Bounds on the lowest ²A₂″ and ⁴E″ levels of three electrons on five charges 5/4 (trigonal bipyramid, R = 1.5 bohr)

Three electrons move in the continuum around fixed point charges: X(1) and X(2) are the poles of a trigonal bipyramid with every edge R, and X(3), X(4) and X(5) go round its equator, where R = 1.5. In atomic units Ĥ = h₁ + h₂ + h₃ + 1/r₁₂ + 1/r₁₃ + 1/r₂₃, with h = −∇²/2 − (5/4)/r_X(1) − (5/4)/r_X(2) − (5/4)/r_X(3) − (5/4)/r_X(4) − (5/4)/r_X(5). Energies omit the Coulomb energy among the centres, 9·(25/16)/1.5 + (25/16)/2.449 ≈ 10.013. The point group is D3h, with X(1) at (0, 0, 1.22) and X(3) at (0.87, 0, 0) and the others placed by symmetry. In each of the sectors ²A₂″ (transforming like z) and ⁴E″ (transforming like xz), the levels are E₀ ≤ E₁ ≤ …, with each multiplet counted once. Enclose E₀.

Bounds are rounded outwards (lower ones and ρ down, upper ones up). Percentage gaps come from the printed numbers.

The simplest bound unites the centres. With the hydrogen-like g_A = −∇²/2 − 6.25/r_A, h = (1/5)g_X(1) + (1/5)g_X(2) + (1/5)g_X(3) + (1/5)g_X(4) + (1/5)g_X(5), so dropping the repulsion and filling each g's shells gives at least −43.9453125 for doublets (1s² 2s) and −29.296875 for quartets (1s 2s 2p). The states of h below −0.93 are counted by the eigenvalues above 1 of its Birman–Schwinger kernel. Expanding that in 1425 Sturmians, with a bound on the rest, shows that eigenvalue number 30 is at most 0.955, so there are only 29: 6×a₁′ + 4×a₂″ + 6×e′ + 3×e″ + a₂′. Gaussian orbitals |i⟩ approximate those, and 2×a₁′ + e″ + e′ more allow for correlation. Bounds on their residuals prove h ≥ Σ eᵢ|i⟩⟨i| − 0.93(1 − P), where P projects on all 35. These are the main ones used below, with their radius about the centre of charge, their mean inverse distance from each kind of centre (which shows where they sit) and their e:

orbital | √⟨r²⟩ | ⟨1/r_X(1)⟩ | ⟨1/r_X(3)⟩ | e
1a₁′ | 1.04 | 0.82 | 1.02 | −4.707
1a₂″ | 1.43 | 1.05 | 0.69 | −3.491
1e′ | 1.36 | 0.63 | 0.96 | −3.282
2a₁′ | 1.73 | 0.94 | 0.67 | −2.575
1e″ | 2.1 | 0.56 | 0.54 | −1.962
2e′ | 2.1 | 0.48 | 0.61 | −1.943
2a₂″ | 2.9 | 0.48 | 0.41 | −1.671
3e′ | 2.9 | 0.39 | 0.47 | −1.634
3a₂″ | 2.7 | 0.50 | 0.43 | −1.325

Without repulsion a configuration has its bare energy, the sum of its e. Bazley's projection restores part of the repulsion: by Cauchy–Schwarz, 1/r₁₂ is at least the operator that is (Q r₁₂ Q)⁻¹ on a set Q of orbital pairs and 0 elsewhere. One use of it is to split Ĥ into pairs, as half the sum of hᵢ + hⱼ + 2/rᵢⱼ. Each term is then above −7.078 (³A₂″) as a triplet and −7.820 (¹A₁′) as a singlet. That gives (3/4)(−7.078 − 7.820) ≥ −11.174 for doublets, which have on average 3/2 pairs of each kind, and (3/2)(−7.078) ≥ −10.617 for quartets, whose three pairs are all triplets. With the three projected repulsions kept together, a state with an electron outside P is only known to lie above the other two electrons' bound plus that electron's −0.93. That is a ceiling on the bounds, at −8.579 − 0.93 = −9.509 for doublets and −7.626 − 0.93 = −8.556 for quartets. With all pairs in Q, the sectors with the lowest bounds are:

sector | lowest configuration | bare | configurations | E₀ ≥
²A₂″ | (1a₁′)² 1a₂″ | −4.707 − 4.707 − 3.491 = −12.905 | 1260 | −10.841
²E′ | (1a₁′)² 1e′ | −4.707 − 4.707 − 3.282 = −12.696 | 2455 | −10.589
²A₁′ | (1a₁′)² 2a₁′ | −4.707 − 4.707 − 2.575 = −11.989 | 1337 | −10.074
²E″ | 1a₁′ 1a₂″ 1e′ | −4.707 − 3.491 − 3.282 = −11.480 | 2308 | −9.677
²A₂′ | 1a₁′ (1e′)² | −4.707 − 3.282 − 3.282 = −11.271 | 1113 | ceiling
⁴E″ | 1a₁′ 1a₂″ 1e′ | −4.707 − 3.491 − 3.282 = −11.480 | 1084 | −9.756
⁴A₂′ | 1a₁′ (1e′)² | −4.707 − 3.282 − 3.282 = −11.271 | 554 | −9.520
⁴A₂″ | 1a₁′ 1a₂″ 2a₁′ | −4.707 − 3.491 − 2.575 = −10.773 | 564 | −9.212
⁴E′ | 1a₁′ 1e′ 2a₁′ | −4.707 − 3.282 − 2.575 = −10.564 | 1094 | −8.930
⁴A₁′ | 1a₁′ 1e′ 2e′ | −4.707 − 3.282 − 1.943 = −9.932 | 547 | −8.580

The next bare energies in ²A₂″ are (1a₁′)² 2a₂″ at −11.085, 1a₁′ 1a₂″ 2a₁′ at −10.773 and (1a₁′)² 3a₂″ at −10.739. The next bare energies in ⁴E″ are 1a₁′ 1a₂″ 2e′ at −10.141, 1a₁′ 1e′ 1e″ at −9.951 and 1a₁′ 1a₂″ 3e′ at −9.832. With Q limited to pairs of the lowest orbitals (43 s in all), the ceiling and the first two levels' bounds are:

orbitals | ²A₂″ ceiling | E₀ ≥ | E₁ ≥ | ⁴E″ ceiling | E₀ ≥ | E₁ ≥
2 | −9.591 | −10.995 | −10.333 | −8.920 | −10.950 | −9.953
4 | −9.566 | −10.970 | −10.308 | −8.597 | −9.858 | −9.611
5 | −9.557 | −10.935 | −10.299 | −8.581 | −9.843 | −9.595
8 | −9.541 | −10.905 | −10.283 | −8.574 | −9.814 | −9.588
13 | −9.534 | −10.885 | −9.930 | −8.567 | −9.789 | −8.886
18 | −9.529 | −10.876 | −9.594 | −8.564 | −9.784 | −8.758
29 | −9.526 | −10.866 | −9.540 | −8.561 | −9.774 | −8.682
31 | −9.512 | −10.851 | −9.524 | −8.558 | −9.767 | −8.678
35 | −9.509 | −10.841 | −9.517 | −8.556 | −9.756 | −8.670

For a normalized ψ of K symmetrized correlated Gaussians, λ = ⟨Ĥ⟩ is an upper bound and r = (Ĥ − λ)ψ is the residual. If λ < ρ ≤ E₁, then (Ĥ − E₀)(Ĥ − ρ) ≥ 0, which gives Temple's E₀ ≥ λ − ‖r‖²/(ρ − λ). Even with half its kinetic energy, h is certified to stay above −5.6. So with T the electrons' kinetic energy and any s > 0, Ĥ + c ≥ (T + s)/2 for c = 16.8 + s/2. Dividing the product by Ĥ + c discounts the residual's short wavelengths, and gives the weighted bound E₀ ≥ λ − μ(ρ + c)/(ρ − λ) for a certified μ ≥ 2⟨r|(T + s)⁻¹|r⟩. Both norms are rounded up far enough to cover the rounding of λ.

²A₂″ has ρ = −9.517, s = 2 and c = 17.8:

K | λ | ‖r‖² | μ | Temple's bound | weighted bound | seconds
1 | −10.453 | 4.35 | 0.476 | −15.11 | −14.666 | 0.5
2 | −10.638 | 3.91 | 0.245 | −14.13 | −12.449 | 1.0
4 | −10.709 | 2.76 | 0.106 | −13.03 | −11.446 | 2.6
8 | −10.741 | 1.66 | 0.0405 | −12.10 | −11.016 | 6.4
16 | −10.754 | 1.26 | 0.0153 | −11.78 | −10.857 | 18
32 | −10.7594 | 0.698 | 0.00539 | −11.322 | −10.7954 | 58
64 | −10.76128 | 0.417 | 0.00148 | −11.097 | −10.77114 | 200

In the last row ρ − λ = 1.24428, so the weighted bound subtracts 0.00148·8.283/1.24428 ≤ 0.00986.

⁴E″ has ρ = −8.67, s = 5 and c = 19.3:

K | λ | ‖r‖² | μ | Temple's bound | weighted bound | seconds
1 | −9.416 | 3.79 | 0.321 | −14.50 | −13.991 | 0.4
2 | −9.545 | 3.51 | 0.205 | −13.56 | −12.036 | 0.8
4 | −9.662 | 2.60 | 0.0766 | −12.29 | −10.483 | 1.9
8 | −9.690 | 1.79 | 0.0369 | −11.45 | −10.075 | 5.0
16 | −9.706 | 1.23 | 0.0128 | −10.90 | −9.838 | 15
32 | −9.7121 | 0.767 | 0.00471 | −10.449 | −9.7602 | 49
64 | −9.7138 | 0.407 | 0.00144 | −10.104 | −9.7285 | 180

In the last row ρ − λ = 1.0438, so the weighted bound subtracts 0.00144·10.63/1.0438 ≤ 0.0147.

Here are the lower bounds together. In brackets is each one's gap to the best upper bound, relative to the ionization energy (the ion's ground energy, from a separate trial function, less this level's upper bound: −8.539 + 10.761 = 2.222 for ²A₂″) and the mean electron repulsion (1.676 for ⁴E″).

method | ²A₂″ | ⁴E″
united centres | −43.946 (1493%) | −29.297 (1168%)
bare | −12.905 (96%) | −11.480 (105%)
pairs | −11.174 (19%) | −10.617 (54%)
Bazley, 35 orbitals | −10.841 (3.6%) | −9.756 (2.5%)
Temple | −11.097 (15%) | −10.104 (23%)
weighted | −10.77114 (0.44%) | −9.7285 (0.88%)
E₀ ∈ | [−10.77114, −10.76128] | [−9.7285, −9.7138]

⁴E″ − ²A₂″ is in [1.03278, 1.05734], and the first row whose bound on ⁴E″ proves that order is "pairs". Adding at least 10.012 for the centres puts ²A₂″ above −0.760, at least 1.583 above separated centres with one 1s electron on a charge 5/4, one 1s electron on another charge 5/4 and one 1s electron on another charge 5/4 (−25/32 − 25/32 − 25/32 = −2.34375). Adding at least 10.012 for the centres puts ⁴E″ above 0.283, at least 2.626 above separated centres with one 1s electron on a charge 5/4, one 1s electron on another charge 5/4 and one 1s electron on another charge 5/4. The lowest doublet is ²A₂″, as the same methods give ²E′ ≥ −10.589, ²A₁′ ≥ −10.074, ²E″ ≥ −9.677 and at least −9.509 in every other sector. The lowest quartet is ⁴E″, as the same methods give ⁴A₂′ ≥ −9.520, ⁴A₂″ ≥ −9.212, ⁴E′ ≥ −8.930 and at least −8.580 in every other sector. The last trial functions have these means, which are not bounds (Σ runs over the electrons or their pairs, and equivalent centres are averaged):

state | kinetic energy | r₁₂ | Σ1/rᵢⱼ | Σ1/r_X(1) | Σ1/r_X(3)
²A₂″ | 3.526 | 1.84 | 1.985 | 2.610 | 2.599
⁴E″ | 4.187 | 2.03 | 1.676 | 2.432 | 2.532